Ising model on the breathing kagome lattice, with J₁, J₂, J₄ and h

The infinite breathing kagome lattice has sites (0,0), (2,0), (0,2), repeated with periods (5,0) and (0,5), with metric R² = x² + xy + y². Each site has a spin σ = ±1, and H = Σ J σᵢσⱼ − Σ h σᵢ, counting each pair once, with couplings labelled by symmetry class.

class | R² | example | pairs per site
1 | 4 | (0,0) to (2,0) | 1
2 | 9 | (−3,0) to (0,0) | 1
4 | 25 | (0,0) to (5,0) | 2

Bound the ground-state energy per site, E₀, for (J₁, J₂, J₄, h) = (1, 1, 1, 3), (3, −1, 1, 1), (6, 1, 5, 2), (−3, −1, 1, 1), (4, 1, −1, 1) and (8, −3, 5, 6).

With spatial averages M = ⟨σ⟩ and C = ⟨σᵢσⱼ⟩, the energy per site is E = J₁C₁ + J₂C₂ + 2J₄C₄ − hM. An inequality that holds in every state of a small cluster can be averaged over all the cluster's symmetry images. That makes it a linear constraint on these moments in any configuration, periodic or not. Below, a, b, c, … are the values on a cluster's sites, in order, and brackets give the classes of their pairs. Each step adds a constraint that the last optimum violates, and minimizes E again. The steps were picked from a wider search, with the final certificate known.

For (1, 1, 1, 3), E = −3M + C₁ + C₂ + 2C₄. Term by term, E ≥ −7 at the moments (M, C₁, C₂, C₄) = (1, −1, −1, −1).
On the pair a (0,0), b (5,0) [in class 4], L₁ = ⟨(1−a)(1−b)⟩ = 1 − 2M + C₄ ≥ 0. It was −2 at the last optimum; now linear programming gives E ≥ −4 at (0, −1, −1, −1).
On the straight row a (−3,0), b (0,0), c (2,0) [bc in class 1; ab in 2; ac in 4], ⟨(a+b+c)²⟩ = 3 + 2C₁ + 2C₂ + 2C₄ ≥ 1, as the sum is odd, so L₂ = 1 + C₁ + C₂ + C₄ ≥ 0. It was −2; now E ≥ −3 at (1, −1, −1, 1).
On (−3,0), (0,0) [in class 2], L₃ = ⟨(1−a)(1−b)⟩ = 1 − 2M + C₂ ≥ 0. It was −2; now E ≥ −5/2 at (1/2, −1, 0, 0).
On (0,0), (2,0) [in class 1], L₄ = ⟨(1−a)(1−b)⟩ = 1 − 2M + C₁ ≥ 0. It was −1; now E ≥ −7/3 at (1/3, −1/3, −1/3, −1/3).
The certificate is E + 7/3 = (7/6)L₁ + (5/6)L₂ + (1/6)L₃ + (1/6)L₄, in which no term is negative. From above, a search of periodic cells suggests σ = −1 only where x − y ≡ 0, 7, 8 mod 15 (9-site cell). Per cell 6 of 9, 6 of 9 and 12 of 18 pairs are antiparallel, which matches the optimum, so E₀ = −7/3.
Relative to the ordering energy (a uniformly random configuration’s energy minus this one’s), 7/3, the gap went 200%, 71%, 29%, 7.1%, 0, and dropping one constraint reopens it to 50% (L₁), 71% (L₂), 7.1% (L₃) or 7.1% (L₄). For general couplings the multipliers are (8J₄ + h − 2J₁ − 2J₂)/6 on L₁, (2J₁ + 2J₂ + 4J₄ − h)/6 on L₂, (4J₂ + h − 2J₁ − 4J₄)/6 on L₃ and (4J₁ − 2J₂ − 4J₄ + h)/6 on L₄. Varying h alone, the proof holds for 2 ≤ h ≤ 8. Below 2 the structure is beaten by σ = −1 only at (0,0), (2,0), (0,2), (5,2), (2,5), (5,5), with periods (10,0), (0,10) (12-site cell), with moments (0, 0, 0, −1). Above 8 it is beaten by σ = +1 everywhere, with moments (1, 1, 1, 1).

For (3, −1, 1, 1), E = −M + 3C₁ − C₂ + 2C₄. With L₁ to L₄, E ≥ −6 at (0, −1, 1, −1).
On (0,0), (2,0), (0,2) [all pairs in class 1], (a+b+c)² ≥ 1 gives L₅ = 1 + 3C₁ ≥ 0. It was −2; now E ≥ −4 at (0, −1/3, 1, −1).
On the sites of L₂, (a−b+c)² ≥ 1 gives L₆ = 1 − C₁ − C₂ + C₄ ≥ 0. It was −2/3; now E ≥ −10/3 at (0, −1/3, 1/3, −1).
On a (0,−3), b (−3,0), c (2,0), d (0,2) [cd in 1; ab in 2; bc, da in 4], one of a = b, b ≠ c, c ≠ d, d ≠ a must fail. Their failure rates obey (1 − C₂)/2 + 2(1 + C₄)/2 + (1 + C₁)/2 ≥ 1, or L₇ = 2 + C₁ − C₂ + 2C₄ ≥ 0. It was −2/3; now E ≥ −3 at (1/3, −1/3, 1, −1/3).
The certificate is E + 3 = (1/2)L₁ + (3/4)L₅ + (3/4)L₇ + (1/4)(1 − C₂). Take σ = −1 only where x − y ≡ 0 mod 3 (9-site cell). Per cell 6 of 9, 0 of 9 and 12 of 18 pairs are antiparallel, which matches the optimum, so E₀ = −3.
Relative to the ordering energy, 3, the gap went 100%, 33%, 11%, 0, and dropping one constraint reopens it to 33% (L₅) or 11% (L₇). Dropping just L₁ costs nothing. As C₄ = −1/3 − (1/6)L₅ + (1/2)L₇ − (1/2)(1 − C₂), any configuration within ε of E₀ has −1/3 − 2ε ≤ C₄ ≤ −1/3 + (2/3)ε.

For (6, 1, 5, 2), E = −2M + 6C₁ + C₂ + 10C₄. With L₁ to L₇, E ≥ −10 at (0, 0, 0, −1).
The certificate is E + 10 = L₁ + (7/2)L₂ + (5/2)L₇ + (1/2)(1 + C₄). Take σ = −1 only at (0,0), (2,0), (0,2), (5,2), (2,5), (5,5), with periods (10,0), (0,10) (12-site cell). Per cell 6 of 12, 6 of 12 and 24 of 24 pairs are antiparallel, which matches the optimum, so E₀ = −10.
Relative to the ordering energy, 10, dropping one constraint reopens the gap to 10% (L₁), 30% (L₂) or 17% (L₇). The simpler choice of σ = −1 only where x − y ≡ 0, 7, 8 mod 15 (9-site cell) has moments (1/3, −1/3, −1/3, −1/3), so the certificate's nonzero terms are L₇ = 4/3 and 1 + C₄ = 2/3, and it lies (5/2)·(4/3) + (1/2)·(2/3) = 11/3 above the lower bound.

For (−3, −1, 1, 1), E = −M − 3C₁ − C₂ + 2C₄. With L₁ to L₇, E ≥ −4 at (0, 1, −1, −1).
On (0,−3), (−3,0), (0,0) [all pairs in class 2], (a+b+c)² ≥ 1 gives L₈ = 1 + 3C₂ ≥ 0. It was −2; now E ≥ −11/3 at (1/3, 1, −1/3, −1/3).
The certificate is E + 11/3 = (1/2)L₁ + (3/2)L₆ + (1/6)L₈ + (3/2)(1 − C₁). Take σ = −1 only where x − y ≡ 0, 2, 13 mod 15 (9-site cell). Per cell 0 of 9, 6 of 9 and 12 of 18 pairs are antiparallel, which matches the optimum, so E₀ = −11/3.
Relative to the ordering energy, 11/3, the gap went 9.1%, 0, and dropping one constraint reopens it to 64% (L₆) or 9.1% (L₈). Dropping just L₁ costs nothing. For general couplings the multipliers are h/2 on L₁, (4J₄ − h)/2 on L₆, (2J₂ + 4J₄ − h)/6 on L₈ and (h − 2J₁ − 4J₄)/2 on (1 − C₁). Varying h alone, the proof holds for 0 ≤ h ≤ 2. Above 2 the structure is beaten by σ = +1 everywhere, with moments (1, 1, 1, 1).

For (4, 1, −1, 1), E = −M + 4C₁ + C₂ − 2C₄. With L₁ to L₈, E ≥ −4 at (1/3, −1/3, −1/3, 1).
The certificate is E + 4 = (1/2)L₃ + (4/3)L₅ + (1/6)L₈ + 2(1 − C₄). Take σ = −1 only where y ≡ 2 mod 5 (3-site cell). Per cell 2 of 3, 2 of 3 and 0 of 6 pairs are antiparallel, which matches the optimum, so E₀ = −4.
Relative to the ordering energy, 4, dropping one constraint reopens the gap to 58% (L₅) or 8.3% (L₈). Dropping just L₃ costs nothing. For general couplings the multipliers are h/2 on L₃, J₁/3 on L₅, (2J₂ − h)/6 on L₈ and −2J₄ on (1 − C₄). Varying J₄ alone, the proof holds for J₄ ≤ 0. Above 0 the structure is beaten by σ = −1 only where x − y ≡ 0, 7, 8 mod 15 (9-site cell), with moments (1/3, −1/3, −1/3, −1/3).

For (8, −3, 5, 6), E = −6M + 8C₁ − 3C₂ + 10C₄. With L₁ to L₈, E ≥ −103/9 at (1/9, −1/3, 1/9, −7/9).
On a (0,0), b (2,0), c (5,0), d (7,0), e (0,2), f (0,5), g (0,7), add these lines, whose means follow the arrows:
  −(b + c + d + e + f + g) − 2a → −8M
  6be + 3(ab + ae + cd + fg) → 18C₁
  3(bc + ef) → 6C₂
  5(bd + eg) + 3(ac + af) → 16C₄
  2(bg + de) − 2(cg + df) → 0, in a further class 5, with R² = 39
  ad + ag − 2dg → 0, in a further class 6′, with R² = 49
Over 2⁷ states the least sum is −16, so L₉ = 8 − 4M + 9C₁ + 3C₂ + 8C₄ ≥ 0. It was −4/3; now E ≥ −34/3 at (1/6, −1/3, 1/3, −2/3).
The certificate is E + 34/3 = (17/6)L₁ + (4/3)L₅ + (13/4)L₇ + (1/12)L₉. Take σ = −1 only at (0,0), (2,0), (5,2), (2,5), (5,5), with periods (10,0), (0,10) (12-site cell). Per cell 8 of 12, 4 of 12 and 20 of 24 pairs are antiparallel, which matches the optimum, so E₀ = −34/3.
Relative to the ordering energy, 34/3, the gap went 0.98%, 0, and dropping one constraint reopens it to 8.8% (L₁), 5.9% (L₅), 13% (L₇) or 0.98% (L₉). The simpler choice of σ = −1 only where x − y ≡ 0 mod 3 (9-site cell) has moments (1/3, −1/3, 1, −1/3), so the certificate's nonzero term is L₉ = 4, and it lies (1/12)·4 = 1/3 above the lower bound.

The searches whose results were kept took 0.6 s.